Which orbitals need the T2′ condition

Example 1: H₂ beside thioformaldehyde, 3.25 Å apart (singlet), in 6-31G

H₂ beside thioformaldehyde, stacked in parallel 3.25 Å apart (atoms 1 to 2 are the first one's). Its nuclei are fixed at these points, in Å:
H1 −0.388 −3 0
H2 0.388 −3 0
C 1.023 0.25 0
S −0.582 0.25 0
H5 1.59 0.25 −0.922
H6 1.59 0.25 0.922
We keep 14 electrons in 24 localized RHF/6-31G orbitals, and freeze 12 core electrons. Filled in Hartree–Fock: 1 = σ(H1–H2), 2 = σ(C–S), 3 = πy(C–S), 4 = σ(C–H5), 5 = σ(C–H6), 6 = s(S), 7 = pz(S). Empty: 8 = σ*(H1–H2), 9 = σ*(C–S), 10 = πy*(C–S), 11 = σ*(C–H5), 12 = σ*(C–H6). Outer (empty, and beyond the valence shells): 13 = s on H1; 14 = s on H2; 15–18 = s, px, py, pz on C; 19–22 = s, px, py, pz on S; 23 = s on H5; 24 = s on H6.

H is the Hamiltonian in these orbitals, defined by its integrals rounded to doubles, and E₀ is its lowest singlet energy, in this finite basis and not the continuum. Energies are in millihartree, measured from the Hartree–Fock energy, rounded to −437.57988 hartree. Hartree–Fock means the solution that our iterations reach, which need not be the lowest. Bounds are proved, rounding errors included, and other numbers are only computed. The bounds are rounded outwards, and the windows between them come from the printed numbers, as do percentages. A solve can stop short of its optimum, usually by under 0.1 millihartree, so two solves of the same program can differ slightly.

A lower bound L comes from a semidefinite program that writes H − L as a sum of squares, plus terms that vanish at this electron number and spin. The P, Q and G conditions supply the squares O†O in which O is a sum of terms a_p a_q (P), of terms a†_p a†_q (Q), or of terms a†_p a_q and a constant (G). The T2′ condition supplies (C + u)†(C + u) + (C + v)(C + v)†, whose three-body parts cancel. Here C is a sum of cubic terms a†_p a_q a_r, and u and v are sums of single annihilators. We use the doublet part of T2′, in which C has spin ½ and is a sum of terms E_pq a_r, where E_pq = a†_p↑ a_q↑ + a†_p↓ a_q↓. The dual program minimizes the energy over one- and two-electron density matrices that give the vanishing terms a zero mean and no allowed square a negative one. No real state need have these relaxed density matrices. A square's mean is a quadratic form in its coefficients, so each condition says that this form's matrix has no negative eigenvalue. To write it, we normal-order the terms with respect to Hartree–Fock, and count distinct products of spin-orbital operators as orthonormal.

An upper bound comes from a trial state, for which we try two or more choices of orbitals and starting point, suggested by a rough solve with T2′, and keep the most promising. Apart from the bound, we compute the state's second-order perturbation correction, from a random sample of its terms if there are too many to sum.

A selected-CI trial state of about 1 million determinants in localized orbitals gives E₀ ≤ −199.8, and second-order perturbation theory would lower its energy by 0.28. P, Q and G give E₀ ≥ −250.0, so the window between the bounds is 50.2 wide.

The whole T2′ matrix has rows for 24³ = 13824 index triples pqr. It gives E₀ ≥ −201.5, a window of 1.7. To see which orbitals it needs, we now allow only the triples with at least two indices in a set A, and let u and v range over all orbitals. Each round tries adding each group of orbitals to A, and keeps the change that gains most. We stop once we have 94% of the whole matrix's gain or 70% of its triples, or when only one group is left. A group's change in occupation is the sum of |occupation − Hartree–Fock occupation| over its orbitals.
group | orbitals | change in occupation in the trial state | in the relaxed density matrices of P, Q and G
σ(H1–H2) | 1, 8 | 0.058 | 0.060
σ(C–S) | 2, 9 | 0.063 | 0.078
πy(C–S) | 3, 10 | 0.223 | 0.266
C–H bonds | 4, 5, 11, 12 | 0.104 | 0.147
filled(S) | 6, 7 | 0.037 | 0.081
outer(H) | 13, 14, 23, 24 | 0.011 | 0.014
outer s(C) | 15 | 0.003 | 0.004
outer p(C) | 16–18 | 0.014 | 0.022
outer s(S) | 19 | 0.008 | 0.016
outer p(S) | 20–22 | 0.021 | 0.034

Before trying a change, we find the lowest and the fifth-lowest eigenvalue of the enlarged T2′ matrix at the present relaxed density matrices, in thousandths. A negative eigenvalue is a violation, and any above −0.05 is shown as 0. We also find the excess pair energy: how much lower the relaxed density matrices put the mean of H's double excitations ij → ab, from occupied to empty orbitals, than the trial state does. It counts the excitations whose four indices would contain an allowed triple for the first time. We leave it out where it is negligible for every change, and altogether if the relaxed one-electron density matrix, with either none or all of the triples, is far from the trial state's.

Round 1, with A empty.
change | new triples | lowest eigenvalue | fifth | excess pair energy
σ(H1–H2) | 272 | −1.0 | −0.2 | 0.4
σ(C–S) | 272 | −3.3 | −1.5 | 11.6
πy(C–S) | 272 | −4.5 | −2.2 | 13.1
C–H bonds | 1024 | −9.3 | −7.9 | 20.4
filled(S) | 272 | −0.8 | 0 | 8.6
outer(H) | 1024 | −0.2 | 0 | 1.1
outer s(C) | 70 | 0 | 0 | 0.4
outer p(C) | 594 | 0 | 0 | 2.5
outer s(S) | 70 | 0 | 0 | 0.6
outer p(S) | 594 | 0 | 0 | 2.6
Gains (here and below, from the unrounded bounds), largest first: C–H bonds 4.8, σ(C–S) 0.34, πy(C–S) 0.23, σ(H1–H2) 0.01, filled(S) 0.01, outer(H) 0.00, outer s(C) 0.00, outer p(C) 0.00, outer s(S) 0.00, outer p(S) 0.00.
We add C–H bonds, which allows 4³ + 3·4²·20 = 1024 triples and gives E₀ ≥ −245.3, a window of 45.5.

Round 2, with A = {4, 5, 11, 12}.
change | new triples | lowest eigenvalue | fifth | excess pair energy
σ(H1–H2) | 1136 | −5.3 | −1.1 | 0.4
σ(C–S) | 1136 | −6.0 | −5.2 | 11.8
πy(C–S) | 1136 | −10.3 | −5.8 | 11.1
filled(S) | 1136 | −5.5 | −3.6 | 11.8
outer(H) | 2560 | −1.9 | −1.1 | 0.7
outer s(C) | 526 | −1.1 | −0.6 | 1.1
outer p(C) | 1818 | −2.8 | −1.9 | 3.1
outer s(S) | 526 | −1.1 | −0.8 | 1.1
outer p(S) | 1818 | −2.3 | −1.8 | 3.4
Gains, largest first: πy(C–S) 9.0, σ(C–S) 6.9, filled(S) 4.1, outer p(C) 3.7, outer(H) 1.7, outer p(S) 1.4, outer s(C) 0.87, outer s(S) 0.50, σ(H1–H2) 0.15.
We add πy(C–S), which allows 6³ + 3·6²·18 = 2160 triples and gives E₀ ≥ −236.3, a window of 36.5.

Round 3, with A = {3–5, 10–12}.
change | new triples | lowest eigenvalue | fifth | excess pair energy
σ(H1–H2) | 1424 | −6.3 | −2.0 | 0.5
σ(C–S) | 1424 | −7.3 | −4.8 | 10.4
filled(S) | 1424 | −7.4 | −4.7 | 11.7
outer(H) | 3040 | −1.7 | −1.1 | 0.5
outer s(C) | 682 | −1.1 | −0.6 | 0.7
outer p(C) | 2214 | −3.2 | −2.1 | 3.1
outer s(S) | 682 | −2.4 | −1.6 | 1.8
outer p(S) | 2214 | −6.5 | −3.2 | 5.8
Gains, largest first: σ(C–S) 11.8, filled(S) 8.7, outer p(C) 5.5, outer p(S) 5.4, outer(H) 2.1, outer s(S) 1.4, outer s(C) 1.3, σ(H1–H2) 0.57.
We add σ(C–S), which allows 8³ + 3·8²·16 = 3584 triples and gives E₀ ≥ −224.4, a window of 24.6.

Round 4, with A = {2–5, 9–12}.
change | new triples | lowest eigenvalue | fifth | excess pair energy
σ(H1–H2) | 1616 | −6.8 | −1.6 | 0.5
filled(S) | 1616 | −7.1 | −5.6 | 9.7
outer(H) | 3328 | −1.7 | −0.9 | 0.5
outer s(C) | 790 | −0.9 | −0.6 | 0.4
outer p(C) | 2466 | −2.4 | −1.8 | 2.2
outer s(S) | 790 | −3.7 | −1.7 | 2.6
outer p(S) | 2466 | −7.3 | −3.3 | 5.0
Gains, largest first: filled(S) 14.8, outer p(S) 8.5, outer p(C) 4.8, outer s(S) 3.0, outer(H) 2.4, outer s(C) 1.5, σ(H1–H2) 0.78.
We add filled(S), which allows 10³ + 3·10²·14 = 5200 triples and gives E₀ ≥ −209.6, a window of 9.8.

Round 5, with A = {2–7, 9–12}.
change | new triples | lowest eigenvalue | fifth | excess pair energy
σ(H1–H2) | 1712 | −11.2 | −1.7 | 0.6
outer(H) | 3424 | −1.5 | −1.0 | 0.2
outer s(C) | 850 | −0.7 | −0.4 | 0.1
outer p(C) | 2574 | −1.2 | −0.9 | 0.1
outer s(S) | 850 | −2.6 | −1.1 | 0.1
outer p(S) | 2574 | −3.1 | −1.5 | 0.2
Gains, largest first: outer p(S) 3.7, outer p(C) 2.8, outer s(S) 2.6, outer(H) 1.9, outer s(C) 1.2, σ(H1–H2) 0.93.
We add outer p(S), which allows 13³ + 3·13²·11 = 7774 triples and gives E₀ ≥ −205.9, a window of 6.1.

Round 6, with A = {2–7, 9–12, 20–22}.
change | new triples | lowest eigenvalue | fifth | excess pair energy
σ(H1–H2) | 1676 | −9.3 | −1.8 | 0.4
outer(H) | 3208 | −1.6 | −0.9 | 0.2
outer s(C) | 850 | −0.7 | −0.4 | 0.0
outer p(C) | 2466 | −1.1 | −0.7 | 0.1
outer s(S) | 850 | −0.8 | −0.4 | 0.1
Gains, largest first: outer p(C) 2.1, outer(H) 1.6, outer s(S) 1.1, outer s(C) 0.96, σ(H1–H2) 0.69.
We add outer p(C), which allows 16³ + 3·16²·8 = 10240 triples and gives E₀ ≥ −203.9, a window of 4.1.

So 74% of the triples gain 46.1 of the possible 48.5, or 95%.

Example 2: thioformaldehyde beside thioformaldehyde, 3.50 Å apart (singlet), in the valence orbitals of 6-31G

The definitions and methods carry over from above, with every symbol now referring to this example.

Thioformaldehyde beside thioformaldehyde, stacked in parallel 3.50 Å apart (atoms 1 to 4 are the first one's). Its nuclei are fixed at these points, in Å:
C1 −1.75 0 1.023
S2 −1.75 0 −0.582
H3 −1.75 −0.922 1.59
H4 −1.75 0.922 1.59
C5 1.75 0 1.023
S6 1.75 0 −0.582
H7 1.75 −0.922 1.59
H8 1.75 0.922 1.59
We keep 24 electrons in 20 localized RHF/6-31G valence orbitals, freeze 24 core electrons and leave out everything beyond the span of the intrinsic atomic orbitals (built on a minimal ANO-RCC basis). Filled in Hartree–Fock: 1 = σ(C1–S2), 2 = πx(C1–S2), 3 = σ(C1–H3), 4 = σ(C1–H4), 5 = s(S2), 6 = py(S2), 7 = σ(C5–S6), 8 = πx(C5–S6), 9 = σ(C5–H7), 10 = σ(C5–H8), 11 = s(S6), 12 = py(S6). Empty: 13 = σ*(C1–S2), 14 = πx*(C1–S2), 15 = σ*(C1–H3), 16 = σ*(C1–H4), 17 = σ*(C5–S6), 18 = πx*(C5–S6), 19 = σ*(C5–H7), 20 = σ*(C5–H8).

Energies are in millihartree, measured from the Hartree–Fock energy, rounded to −872.90451 hartree.

A selected-CI trial state of about 2 million determinants in localized orbitals gives E₀ ≤ −219.4, and second-order perturbation theory would lower its energy by 0.03. P, Q and G give E₀ ≥ −269.8, so the window between the bounds is 50.4 wide.

The whole T2′ matrix has rows for 20³ = 8000 index triples pqr. It gives E₀ ≥ −220.8, a window of 1.4. To see which orbitals it needs, we now allow only the triples with at least two indices in a set A, and let u and v range over all orbitals. Each round tries adding each group of orbitals to A, and also loosening the rule so that a triple needs one index fewer in A, and keeps the change that gains most per new triple. Where two tries are the same up to symmetry, we may solve just one.
group | orbitals | change in occupation in the trial state | in the relaxed density matrices of P, Q and G
σ(C1–S2) | 1, 13 | 0.054 | 0.065
πx(C1–S2) | 2, 14 | 0.210 | 0.262
C1–H bonds | 3, 4, 15, 16 | 0.091 | 0.120
filled(S2) | 5, 6 | 0.010 | 0.027
σ(C5–S6) | 7, 17 | 0.054 | 0.065
πx(C5–S6) | 8, 18 | 0.210 | 0.262
C5–H bonds | 9, 10, 19, 20 | 0.091 | 0.120
filled(S6) | 11, 12 | 0.010 | 0.027

Round 1, with A empty.
change | new triples | lowest eigenvalue | fifth | excess pair energy
σ(C1–S2) | 224 | −4.2 | −2.6 | 7.3
πx(C1–S2) | 224 | −5.8 | −3.4 | 9.4
C1–H bonds | 832 | −11.6 | −10.1 | 14.6
filled(S2) | 224 | 0 | 0 | 2.0
σ(C5–S6) | 224 | −4.2 | −2.6 | 7.3
πx(C5–S6) | 224 | −5.8 | −3.4 | 9.4
C5–H bonds | 832 | −11.6 | −10.1 | 14.6
filled(S6) | 224 | 0 | 0 | 2.0
Gains (here and below, from the unrounded bounds), largest first: C1–H bonds 10.1, C5–H bonds 10.1, σ(C1–S2) 1.0, σ(C5–S6) 1.0, πx(C1–S2) 0.82, πx(C5–S6) 0.82, filled(S2) 0.01, filled(S6) 0.01.
We add C1–H bonds, which allows 4³ + 3·4²·16 = 832 triples and gives E₀ ≥ −259.6, a window of 40.2.

Round 2, with A = {3, 4, 15, 16}.
change | new triples | lowest eigenvalue | fifth | excess pair energy
σ(C1–S2) | 896 | −5.7 | −4.0 | 6.1
πx(C1–S2) | 896 | −7.3 | −5.6 | 6.0
filled(S2) | 896 | −4.4 | −2.9 | 4.5
σ(C5–S6) | 896 | −4.7 | −3.1 | 7.4
πx(C5–S6) | 896 | −8.3 | −5.3 | 9.6
C5–H bonds | 1984 | −12.1 | −10.6 | 14.7
filled(S6) | 896 | −4.3 | −1.8 | 2.1
looser rule | 3072 | −12.2 | −6.6 | 4.4
Gains, largest first: C5–H bonds 10.5, looser rule 8.2, πx(C1–S2) 6.7, σ(C1–S2) 6.0, filled(S2) 2.8, πx(C5–S6) 1.4, σ(C5–S6) 1.2, filled(S6) 0.15.
We add πx(C1–S2), which allows 6³ + 3·6²·14 = 1728 triples and gives E₀ ≥ −253.0, a window of 33.6.

Round 3, with A = {2–4, 14–16}.
change | new triples | lowest eigenvalue | fifth | excess pair energy
σ(C1–S2) | 1088 | −4.7 | −3.4 | 3.2
filled(S2) | 1088 | −2.7 | −1.7 | 2.0
σ(C5–S6) | 1088 | −5.1 | −3.8 | 7.4
πx(C5–S6) | 1088 | −11.1 | −7.2 | 9.7
C5–H bonds | 2272 | −13.3 | −11.4 | 14.7
filled(S6) | 1088 | −2.3 | −1.3 | 2.3
looser rule | 3528 | −13.4 | −6.3 | 1.0
Gains, largest first: C5–H bonds 11.1, σ(C1–S2) 6.0, looser rule 5.9, filled(S2) 2.4, πx(C5–S6) 2.4, σ(C5–S6) 1.5, filled(S6) 0.33.
We add σ(C1–S2), which allows 8³ + 3·8²·12 = 2816 triples and gives E₀ ≥ −247.0, a window of 27.6.

Round 4, with A = {1–4, 13–16}.
change | new triples | lowest eigenvalue | fifth | excess pair energy
filled(S2) | 1184 | −1.4 | −0.7 | 0.2
σ(C5–S6) | 1184 | −4.9 | −3.3 | 7.4
πx(C5–S6) | 1184 | −10.1 | −6.8 | 9.7
C5–H bonds | 2368 | −13.4 | −11.3 | 14.6
filled(S6) | 1184 | −2.8 | −1.4 | 2.2
looser rule | 3456 | −11.0 | −4.9 | 0.3
Gains, largest first: C5–H bonds 11.2, πx(C5–S6) 2.5, looser rule 2.3, σ(C5–S6) 1.6, filled(S2) 1.1, filled(S6) 0.51.
We add C5–H bonds, which allows 12³ + 3·12²·8 = 5184 triples and gives E₀ ≥ −235.8, a window of 16.4.

Round 5, with A = {1–4, 9, 10, 13–16, 19, 20}.
change | new triples | lowest eigenvalue | fifth | excess pair energy
filled(S2) | 1088 | −1.5 | −0.9 | 0.2
σ(C5–S6) | 1088 | −4.4 | −3.6 | 6.0
πx(C5–S6) | 1088 | −7.2 | −4.9 | 6.1
filled(S6) | 1088 | −4.0 | −2.6 | 4.3
looser rule | 2304 | −6.2 | −5.0 | 4.2
Gains, largest first: looser rule 9.2, πx(C5–S6) 7.9, σ(C5–S6) 6.4, filled(S6) 3.1, filled(S2) 1.4.
We add πx(C5–S6), which allows 14³ + 3·14²·6 = 6272 triples and gives E₀ ≥ −227.9, a window of 8.5.

So 78% of the triples gain 41.9 of the possible 49.0, or 86%.

Example 3: diazirine with its C–N3 bond stretched to 2.00 Å, in 6-31G

The definitions and methods carry over from above, with every symbol now referring to this example.

Diazirine (CH₂N₂, SMILES C1N=N1, with its heavy atoms numbered from the left), with its C–N3 bond stretched from 1.44 to 2.00 Å. Its nuclei are fixed at these points, in Å:
C 0.164 −1.024 0
N2 0.533 0.452 0
N3 −0.6 0.823 0
H4 −0.258 −1.39 −0.922
H5 −0.258 −1.39 0.922
We keep 16 electrons in 28 localized RHF/6-31G orbitals, and freeze 6 core electrons. Filled in Hartree–Fock: 1 = σ(C–N2), 2 = σ(C–N2–N3), 3 = σ(C–H4), 4 = σ(C–H5), 5 = sp(N2), 6 = σ(N2–N3), 7 = πz(N2–N3), 8 = sp(N3). Empty: 9 = σ*(C–N3), 10 = σ*(C–N2), 11 = σ*(C–H4), 12 = σ*(C–H5), 13 = σ*(N2–N3), 14 = πz*(N2–N3). Outer (empty, and beyond the valence shells): 15–18 = s, px, py, pz on C; 19–22 = s, px, py, pz on N2; 23–26 = s, px, py, pz on N3; 27 = s on H4; 28 = s on H5.

Energies are in millihartree, measured from the Hartree–Fock energy, rounded to −147.66018 hartree.

A selected-CI trial state of about 1 million determinants in natural orbitals gives E₀ ≤ −376.8, and second-order perturbation theory would lower its energy by 6.2. P, Q and G give E₀ ≥ −500.7, so the window between the bounds is 123.9 wide.

The whole T2′ matrix has rows for 28³ = 21952 index triples pqr. It gives E₀ ≥ −388.6, a window of 11.8. To see which orbitals it needs, we now allow only the triples with at least two indices in a set A, and let u and v range over all orbitals. Each round tries adding each group of orbitals to A, and also loosening the rule so that a triple needs one index fewer in A, and keeps the change that gains most per new triple.
group | orbitals | change in occupation in the trial state | in the relaxed density matrices of P, Q and G
σ(C–N2) | 1, 10 | 0.171 | 0.278
σ(C–N2–N3) | 2 | 0.153 | 0.186
C–H bonds | 3, 4, 11, 12 | 0.097 | 0.161
sp(N2) | 5 | 0.039 | 0.102
σ(N2–N3) | 6, 13 | 0.050 | 0.070
πz(N2–N3) | 7, 14 | 0.184 | 0.274
sp(N3) | 8 | 0.026 | 0.050
σ(C–N3) | 9 | 0.243 | 0.310
outer(C) | 15–18 | 0.016 | 0.030
outer(N) | 19–26 | 0.048 | 0.086
outer(H) | 27, 28 | 0.005 | 0.009

We start with σ(C–N3), where the trial state changes the occupations most. That allows 1³ + 3·1²·27 = 82 triples and gives E₀ ≥ −500.7, a window of 123.9.

Round 1, with A = {9}.
change | new triples | lowest eigenvalue | fifth | excess pair energy
σ(C–N2) | 620 | −8.5 | −4.8 | 21.0
σ(C–N2–N3) | 238 | −1.1 | 0 | 15.6
C–H bonds | 1768 | −16.0 | −10.1 | 29.5
sp(N2) | 238 | 0 | 0 | 11.3
σ(N2–N3) | 620 | −4.1 | −2.5 | 19.7
πz(N2–N3) | 620 | −9.7 | −6.6 | 24.8
sp(N3) | 238 | −3.1 | 0 | 9.8
outer(C) | 1768 | −0.1 | 0 | 5.6
outer(N) | 5264 | −2.5 | −1.0 | 21.4
outer(H) | 620 | 0 | 0 | 1.6
looser rule | 2187 | −17.5 | −8.2 | 22.5
Gains (here and below, from the unrounded bounds), largest first: C–H bonds 8.3, looser rule 4.1, σ(C–N2) 1.1, πz(N2–N3) 1.1, outer(N) 0.75, σ(N2–N3) 0.72, sp(N3) 0.06, σ(C–N2–N3) 0.00, sp(N2) 0.00, outer(C) 0.00, outer(H) 0.00.
We add C–H bonds, which allows 5³ + 3·5²·23 = 1850 triples and gives E₀ ≥ −492.4, a window of 115.6.

Round 2, with A = {3, 4, 9, 11, 12}.
change | new triples | lowest eigenvalue | fifth | excess pair energy
σ(C–N2) | 1580 | −15.2 | −9.3 | 17.4
σ(C–N2–N3) | 742 | −6.8 | −3.8 | 14.2
sp(N2) | 742 | −6.3 | −3.0 | 12.0
σ(N2–N3) | 1580 | −6.6 | −4.6 | 20.0
πz(N2–N3) | 1580 | −14.6 | −10.8 | 25.4
sp(N3) | 742 | −5.0 | −2.5 | 10.4
outer(C) | 3496 | −4.7 | −2.4 | 4.9
outer(N) | 7952 | −7.1 | −4.5 | 22.3
outer(H) | 1580 | −1.8 | −1.0 | 0.5
looser rule | 7935 | −25.4 | −14.1 | 22.4
Gains, largest first: looser rule 26.2, σ(C–N2) 14.0, πz(N2–N3) 7.1, outer(N) 6.5, outer(C) 6.1, σ(C–N2–N3) 4.4, σ(N2–N3) 3.5, sp(N2) 2.2, outer(H) 1.8, sp(N3) 1.4.
We add σ(C–N2), which allows 7³ + 3·7²·21 = 3430 triples and gives E₀ ≥ −478.4, a window of 101.6.

Round 3, with A = {1, 3, 4, 9–12}.
change | new triples | lowest eigenvalue | fifth | excess pair energy
σ(C–N2–N3) | 922 | −9.7 | −7.9 | 18.3
sp(N2) | 922 | −9.8 | −5.6 | 11.8
σ(N2–N3) | 1916 | −9.3 | −7.7 | 21.3
πz(N2–N3) | 1916 | −18.0 | −13.0 | 25.1
sp(N3) | 922 | −7.4 | −4.3 | 10.2
outer(C) | 4072 | −3.6 | −2.7 | 4.5
outer(N) | 8720 | −10.1 | −6.7 | 24.2
outer(H) | 1916 | −1.6 | −0.8 | 0.5
looser rule | 9261 | −28.5 | −14.3 | 27.2
Gains, largest first: looser rule 34.7, πz(N2–N3) 14.5, outer(N) 14.0, σ(N2–N3) 9.3, σ(C–N2–N3) 9.1, outer(C) 7.6, sp(N2) 6.4, sp(N3) 3.8, outer(H) 2.3.
We add σ(C–N2–N3), which allows 8³ + 3·8²·20 = 4352 triples and gives E₀ ≥ −469.3, a window of 92.5.

Round 4, with A = {1–4, 9–12}.
change | new triples | lowest eigenvalue | fifth | excess pair energy
sp(N2) | 994 | −9.1 | −5.7 | 12.2
σ(N2–N3) | 2048 | −8.2 | −6.1 | 18.6
πz(N2–N3) | 2048 | −15.6 | −10.4 | 18.6
sp(N3) | 994 | −8.5 | −4.7 | 10.7
outer(C) | 4288 | −3.0 | −2.4 | 3.0
outer(N) | 8960 | −9.8 | −7.0 | 22.4
outer(H) | 2048 | −1.5 | −0.7 | 0.4
looser rule | 9600 | −25.2 | −12.4 | 16.5
Gains, largest first: looser rule 36.7, outer(N) 18.5, πz(N2–N3) 16.0, σ(N2–N3) 10.8, sp(N2) 8.4, outer(C) 6.6, sp(N3) 6.0, outer(H) 2.4.
We add sp(N2), which allows 9³ + 3·9²·19 = 5346 triples and gives E₀ ≥ −460.9, a window of 84.1.

Round 5, with A = {1–5, 9–12}.
change | new triples | lowest eigenvalue | fifth | excess pair energy
σ(N2–N3) | 2156 | −7.1 | −5.7 | 17.7
πz(N2–N3) | 2156 | −13.7 | −8.9 | 17.5
sp(N3) | 1054 | −7.9 | −4.8 | 11.0
outer(C) | 4456 | −2.8 | −2.2 | 2.6
outer(N) | 9104 | −9.9 | −7.0 | 18.8
outer(H) | 2156 | −1.5 | −0.8 | 0.4
looser rule | 9747 | −20.8 | −10.8 | 15.5
Gains, largest first: looser rule 39.5, outer(N) 21.7, πz(N2–N3) 19.7, σ(N2–N3) 13.2, sp(N3) 7.1, outer(C) 6.7, outer(H) 2.4.
We add πz(N2–N3), which allows 11³ + 3·11²·17 = 7502 triples and gives E₀ ≥ −441.3, a window of 64.5.

Round 6, with A = {1–5, 7, 9–12, 14}.
change | new triples | lowest eigenvalue | fifth | excess pair energy
σ(N2–N3) | 2300 | −9.4 | −5.9 | 15.6
sp(N3) | 1138 | −6.5 | −4.4 | 10.7
outer(C) | 4648 | −2.3 | −1.7 | 1.2
outer(N) | 9104 | −12.2 | −6.6 | 16.6
outer(H) | 2300 | −1.4 | −0.5 | 0.1
looser rule | 9537 | −12.1 | −10.3 | 14.3
Gains, largest first: looser rule 38.0, outer(N) 27.7, σ(N2–N3) 23.2, sp(N3) 11.6, outer(C) 6.3, outer(H) 2.3.
We add sp(N3), which allows 12³ + 3·12²·16 = 8640 triples and gives E₀ ≥ −429.7, a window of 52.9.

Round 7, with A = {1–5, 7–12, 14}.
change | new triples | lowest eigenvalue | fifth | excess pair energy
σ(N2–N3) | 2336 | −8.6 | −4.9 | 14.5
outer(C) | 4672 | −2.0 | −1.4 | 0.5
outer(N) | 8960 | −9.0 | −5.4 | 10.1
outer(H) | 2336 | −1.4 | −0.5 | 0.0
looser rule | 9216 | −9.1 | −6.6 | 9.6
Gains, largest first: looser rule 34.0, σ(N2–N3) 25.6, outer(N) 24.5, outer(C) 5.9, outer(H) 2.3.
We add σ(N2–N3), which allows 14³ + 3·14²·14 = 10976 triples and gives E₀ ≥ −404.1, a window of 27.3.

Round 8, with A = {1–14}.
change | new triples | lowest eigenvalue | fifth
outer(C) | 4576 | −1.7 | −1.0
outer(N) | 8384 | −4.6 | −2.1
outer(H) | 2336 | −1.3 | −0.3
looser rule | 8232 | −4.3 | −2.3
Gains, largest first: looser rule 15.2, outer(N) 12.8, outer(C) 4.8, outer(H) 2.0.
We loosen the rule to at least one index in A, which allows 28³ − 14³ = 19208 triples and gives E₀ ≥ −388.8, a window of 12.0.

So 88% of the triples gain 111.9 of the possible 112.1, or 100%.